The C2–C3 π bond order in cyclopropenone from energy bounds alone

Cyclopropenone, C₃H₂O, is the planar ring C(O)–CH–CH, numbered 1 to 3 in that order, with O4 on C1. The ring atoms lie on a circle in the yz plane, with z pointing from its centre to C1 and numbers increasing from +z towards +y, and outside bonds are radial. Its bonds, and their symmetric copies, are C1–C2 = 1.44, C2–C3 = 1.35, C1–O4 = 1.20 and C–H = 1.09 Å. Ĥ is the Coulomb Hamiltonian of 4 π electrons (24 more are frozen) in 4 orbitals: π₁² π₂² of Hartree–Fock (RHF) in cc-pVDZ, and the 2 virtual π combinations closest to the STO-3G space. Its rounded integrals define a finite-basis problem, not the continuum one. Energies are in mEh, with totals counted from E(RHF) = −189.548 Eh. The Fock levels are π₁ −575 (38% on C1), π₂ −414 (42% on O4), π₃ 231 (50% each on C2 and C3) and π₄ 307 (62% on C1). Percentages are uncertified weights of orbitals on atoms and, below, of vectors in excitations i → a of the RHF determinant (only the largest are listed).

ψ is the lowest of 12 ¹A₁ states (in C₂v), and A is the C2–C3 π bond order, ½(u†v + v†u) summed over spin, for their atomic p_x orbitals u and v. Operators are projected on these states. Atomic orbitals are the valence STO-3G functions, projected on the active orbitals and Löwdin-orthogonalized. Enclose ⟨A⟩ in ψ from the concavity of the lowest energy of Ĥ + λA, using a sharp floor under the second level and these trial states, found anew at each λ in fixed orbitals: Ritz vectors in the Hartree–Fock determinant's Krylov spaces. Bounds are rounded outwards. Widths are taken from the printed bounds; other table entries, intermediate steps and diagnostics use unrounded values.

As exceptions, the worked example's bounds on ⟨A⟩, its δ, each λ* and ratios quoted in the text come from the printed numbers. The Ritz bound U is rounded up, and Temple's L down.

Shell by shell, RHF gives 2×0.1408 (π₁) + 2×0.2895 (π₂) ≈ 0.86. A's spectrum lies between A₋ = −1 and A₊ = 1. With ψ as a trial state, the lowest ¹A₁ level of Ĥ + λ(A − 0.86) obeys E₀(λ) ≤ E₀(0) + λ(⟨A⟩ − 0.86). So ⟨A⟩ is enclosed by a Ritz bound U ≥ E₀(0) and Temple's L = E − σ²/(β − E) ≤ E₀(±λ), where E and σ are a trial state's mean energy and spread. β is the second level (at λ = 0, 86% π₂ → π₄) rounded down, and is proved by an untimed Cholesky factorization after lifting the lowest state. λ is in mEh.

Krylov 2 (2 functions) has U = −34.18. At λ = 100, L = −37.307 − 68.457²/(373 + 37.307) ≈ −48.73, so ⟨A⟩ ≥ 0.86 + (−48.73 + 34.18)/100 ≈ 0.71. At λ = −200, L = −33.111 − 56.983²/(447 + 33.111) ≈ −39.88, so ⟨A⟩ ≤ 0.86 + (−34.18 + 39.88)/200 ≈ 0.89.
λ | E | σ | β | L | ⟨A⟩
−1000 | −72.63 | 176 | 430 | −134.55 | ≤ 0.97
−500 | −41.31 | 96.0 | 460 | −59.72 | ≤ 0.92
−200 | −33.11 | 57.0 | 447 | −39.88 | ≤ 0.89
−100 | −32.87 | 52.4 | 433 | −38.78 | ≤ 0.91
−50 | −33.32 | 53.2 | 422 | −39.53 | ≤ 0.97
0 | −34.18 | 56.1 | 410 | −41.28 | –
20 | −34.65 | 57.9 | 404 | −42.31 | ≥ 0.45
50 | −35.50 | 61.3 | 394 | −44.25 | ≥ 0.65
100 | −37.31 | 68.5 | 373 | −48.73 | ≥ 0.71
200 | −42.58 | 88.0 | 296 | −65.44 | ≥ 0.70
500 | −75.00 | 178 | −18 | −633.81 | ≥ −0.34

Summed over excited states, the uncertified curvature −E₀″(0) is χ = 2×0.108²/448 (86% π₂ → π₄) + 2×0.0678²/591 (85% π₁ → π₄) + 2×0.331²/796 (63% π₂² → π₃²) + 2×0.0971²/1075 (54% π₁² → π₃²) + … ≈ 0.000365. If the uncertainty δ = U − L(0) = 7.10 and χ stayed constant, ±λ would give a width of 2δ/λ + χλ, which is least, 0.14, at λ* = √(14.20/0.000365) ≈ 200. Of the actual 0.18, rounding aside, about 40% comes from the errors of L, 31% from the error of U and the rest from curvature. Upper bounds E cannot replace L: doing so at λ = ±50 would claim [0.8337, 0.8427], and miss the true 0.8283.

For each trial space, trying round λ in a range set by λ*, the excitation gap and A's spread, and with the width in units of 0.0321, the distance from RHF's 0.8604 to the uncertified true 0.8283:
trial | dimension | ms each | δ | λ* | best λ tried | lower | upper | width
RHF | 1 | <0.1 | 85 | 680 | 200, −500 | 0.23 | A₊ | 24
Krylov 2 | 2 | 0.2 | 7.1 | 200 | 100, −200 | 0.71 | 0.89 | 5.6
Krylov 4 | 4 | 0.3 | 0.28 | 39 | ±50 | 0.813 | 0.844 | 0.97

From Krylov 2 to Krylov 4, δ shrinks 25-fold and the width 5.8-fold. The RHF value, 0.8604, is first excluded by Krylov 4, and that proves that correlation in this space lowers ⟨A⟩ by 0.016 to 0.048. Of the uncertified shift, −0.0321, changes of occupation (chiefly π₁ −0.034, π₂ −0.054, π₃ +0.051 and π₄ +0.036) supply −0.0434. The other 0.0113 is off-diagonal, A_pq times the density matrix, with its largest terms from π₂–π₄ (2×0.142×0.0632 ≈ 0.018), π₁–π₄ (2×0.0991×(−0.0184) ≈ −0.0036) and π₁–π₂ (2×0.202×(−0.00752) ≈ −0.0030).